Moment hierarchy for the spin-1/2 Heisenberg model on the pendant-spin quartz net, J = (1, 1)

Spins 1/2 sit on the infinite quartz net with one extra site hanging from every site. Its 3D cell has six sites (A1 to A3, B1 to B3), and A2(−1,−1,0) is A2 shifted by (−1,−1,0) cells. Each cell's nine bonds form two symmetry classes:
class 1, J₁ = 1: A1–A2, A1–A2(−1,−1,0), A1–A3(0,0,1), A1–A3(0,−1,1), A2–A3, A2–A3(1,0,0) (making a connected net)
class 2, J₂ = 1: A1–B1, A2–B2, A3–B3 (to the pendant sites, making dimers)
H = Σ J Sᵢ·Sⱼ counts each bond once, with ħ = 1. Bound the ground-state energy per site, e.

Bounds and proved ranges are rounded outwards (lower ends down, upper ends up), and a tiny safety margin can shift even round values. Gaps and percentages come from the printed numbers.

Let c₁, c₂ be the means of ⟨S·S⟩ over each class. Then e = c₁ + 0.5 c₂. Squares give a first bound. Their four-spin terms cancel by S×S = iS, and an unbonded pair is given its extreme S·S.
Let S be A1's spin, and L₁ the sum over A2, A2(−1,−1,0), A3(0,0,1), A3(0,−1,1) and L₂ the spin of B1. For U = −2.04 S − 0.21 L₁ − 0.5 L₂ + iS×(0.42 L₁ + L₂) and V = 1.02 + S·(0.42 L₁ + L₂),
  0 ≤ U†·U + V² = 4.1616 + 3.0744 S·L₁ + 6.16 S·L₂ + 0.1764 L₁² + 0.84 L₁·L₂ + L₂².
On average S·L₁ = 4c₁, S·L₂ = c₂, L₁² ≤ 6, L₁·L₂ ≤ 1 and L₂² = 0.75, so 12.2976 c₁ + 6.16 c₂ ≥ −6.81.
Multiplying by 0.08132 gives e ≥ −0.55379 + R, with the remainder R = −0.00005 c₁ − 0.00094 c₂ (rounded away from zero). Since c₁ ≤ 1/4 and c₂ ≤ 1/4, R ≥ −0.00025. So e ≥ −0.5541.

Any state bounds e from above. These repeat a unit along the given cell vectors, perhaps with commuting or disjoint gates on top, so that interval arithmetic can evaluate them on the infinite lattice.
optimized unit | repeated by | e ≤
twelve unentangled spins | (1,0,0) (0,1,0) (0,0,2) | −0.375 + 10⁻⁶
twelve spins with 18 commuting gates exp(−iθSᶻSᶻ), one a bond, in local axes | (1,0,0) (0,1,0) (0,0,2) | −0.4837
one 12-site cluster | (1,0,0) (0,1,0) (0,0,2) | −0.4617
one 16-site and one 8-site cluster joined by three 4-site gates | (1,2,0) (1,1,−2) (1,0,0) | −0.4806

The matrix ⟨P†Q⟩ over any list of operators is positive semidefinite in every state. A ground state averaged over symmetries keeps its energy, so entries can be equated under translations and 12 point operations, and many vanish or coincide by spin symmetries and time reversal. Optimizing over the remaining entries, or moments, is a semidefinite program, whose dual certificate is verified in interval arithmetic. Lists are centred on A1 and B1, with 1 included, and reach is the sum of an operator's sites' distances from the centre, in bonds. For example, with A1, A2, B1 as sites 0 to 2, the matrix's real part, summed over components, includes
P \ Q | S₀ | S₁ | S₂ | iS₀×S₁ | iS₀×S₂
S₀ | 3/4 | c₁ | c₂ | −c₁ | −c₂
S₁ | c₁ | 3/4 | ⟨S₁·S₂⟩ | c₁ | 0
S₂ | c₂ | ⟨S₁·S₂⟩ | 3/4 | 0 | c₂
iS₀×S₁ | −c₁ | c₁ | 0 | 3/8 − (1/2)c₁ | (1/2)⟨S₁·S₂⟩
iS₀×S₂ | −c₂ | 0 | c₂ | (1/2)⟨S₁·S₂⟩ | 3/8 − (1/2)c₂

rung | operators added (how many at each centre) | moments | e ≥ | relative gap to −0.4837 | uncertified c₁, c₂ | seconds
1 | Sᵢ to reach 1 (6+2) | 6 | −1.1251 | 133% | −0.750, −0.750 | <0.1
2 | Sᵢ to reach 3 (64+22) | 123 | −1.1251 | 133% | −0.750, −0.750 | <0.1
3 | Sᵢ·Sⱼ on bonds to reach 5 (69+21) | 312 | −0.7389 | 53% | −0.459, −0.559 | 0.2
4 | Sᵢ×Sⱼ on bonds to reach 3 (21+5) | 392 | −0.5243 | 8.4% | −0.296, −0.457 | 0.2
5 | rank-2 SᵢSⱼ on bonds to reach 3 (21+5) | 392 | −0.5243 | 8.4% | −0.296, −0.457 | 0.3
6 | products of spins two steps apart to reach 2 (78+12) | 891 | −0.5125 | 6.0% | −0.273, −0.478 | 0.8
7 | three-spin products to reach 3 (104+16) | 1393 | −0.5110 | 5.6% | −0.272, −0.478 | 2
8 | Sᵢ to reach 4 (146+64); Sᵢ×Sⱼ on bonds to reach 7 (183+69); rank-2 SᵢSⱼ on bonds to reach 5 (69+21) | 4488 | −0.5057 | 4.5% | −0.269, −0.474 | 59
Rank 2 is the symmetric traceless part of the tensor product, and pairs two steps apart get all three products. Three-spin products live on connected triples, as Sᵢ(Sⱼ·Sₖ) and Sᵢ·(Sⱼ×Sₖ). The levels of a two-arm star require c₁ + c₂ ≥ −1, but rungs 1, 2 and 3 have −1.500, −1.500 and −1.018. Rung 4 has −0.753.

Starting from rung 7's −0.5110, each group of operators is either dropped or extended by one shell, and the extensions' gains were used to choose rung 8:
operators | e ≥ if dropped | next reach (how many) | moments | e ≥ if extended
Sᵢ | −0.5157 | 4 (146+64) | 2401 | −0.5085
Sᵢ·Sⱼ on bonds | −0.5110 | 7 (183+69) | 2090 | −0.5110
Sᵢ×Sⱼ on bonds | −0.5155 | 5 (69+21) | 2090 | −0.5083
rank-2 SᵢSⱼ on bonds | −0.5110 | 5 (69+21) | 2090 | −0.5110
products of spins two steps apart | −0.5130 | not run | – | –
three-spin products | −0.5125 | not run | – | –
Dropping Sᵢ costs most, 0.0047 or 17% of that rung's gap. Of the extensions that were run, that of Sᵢ×Sⱼ on bonds gains most, 0.0027 or 9.9% of that rung's gap. Adding Sᵢ·Sⱼ on bonds gained 0.3862 at first, but none of that is lost by dropping them now.

Rung 8 raises the −0.5541 worked out above to −0.5057, with a separate certificate that isn't printed. So −0.5057 ≤ e ≤ −0.4837, which is 0.1087 to 0.1307 below the unentangled state's −0.375. Quantum Monte Carlo on 1296 sites at temperature 1/40 gives an uncertified −0.4950 ± 0.0001, 49% of the way from the lower bound to the upper. Minimizing and maximizing a mean under rung 7 and e ≤ −0.4837 bounds it too.
symmetry-averaged mean | rung 8, uncertified | best trial state | proved range
c₁ | −0.269 | −0.264 | −0.330 to −0.164
c₂ | −0.474 | −0.440 | −0.639 to −0.308
S·S on A1–A3 (2 steps) | 0.161 | not run | 0.003 to 0.237
S·S on A1–B2 (2 steps) | 0.206 | not run | 0.124 to 0.244
S·S on A1–A2(−1,0,0) (3 steps) | −0.152 | not run | −0.290 to 0.060
S·S on A1–A1(0,0,1) (3 steps) | −0.152 | not run | −0.355 to 0.155
S·S on A1–A1(1,0,0) (4 steps) | 0.152 | not run | not run

At other values of J₂, rung 7 and a state with commuting gates, its repeating unit and angles chosen afresh for each row, give these bounds, beside the rung's uncertified means:
J₂ | e ≥ | e ≤ | relative gap | c₁ | c₂ | S·S on A1–A3
0.25 | −0.3693 | −0.3502 | 5.5% | −0.34 | −0.27 | 0.20
0.5 | −0.4079 | −0.3876 | 5.2% | −0.32 | −0.34 | 0.20
0.75 | −0.4553 | −0.4322 | 5.3% | −0.30 | −0.41 | 0.19
1.25 | −0.5747 | −0.5422 | 6.0% | −0.24 | −0.54 | 0.14
1.5 | −0.6457 | −0.6076 | 6.3% | −0.20 | −0.60 | 0.11
2 | −0.8059 | −0.7592 | 6.2% | −0.13 | −0.68 | 0.05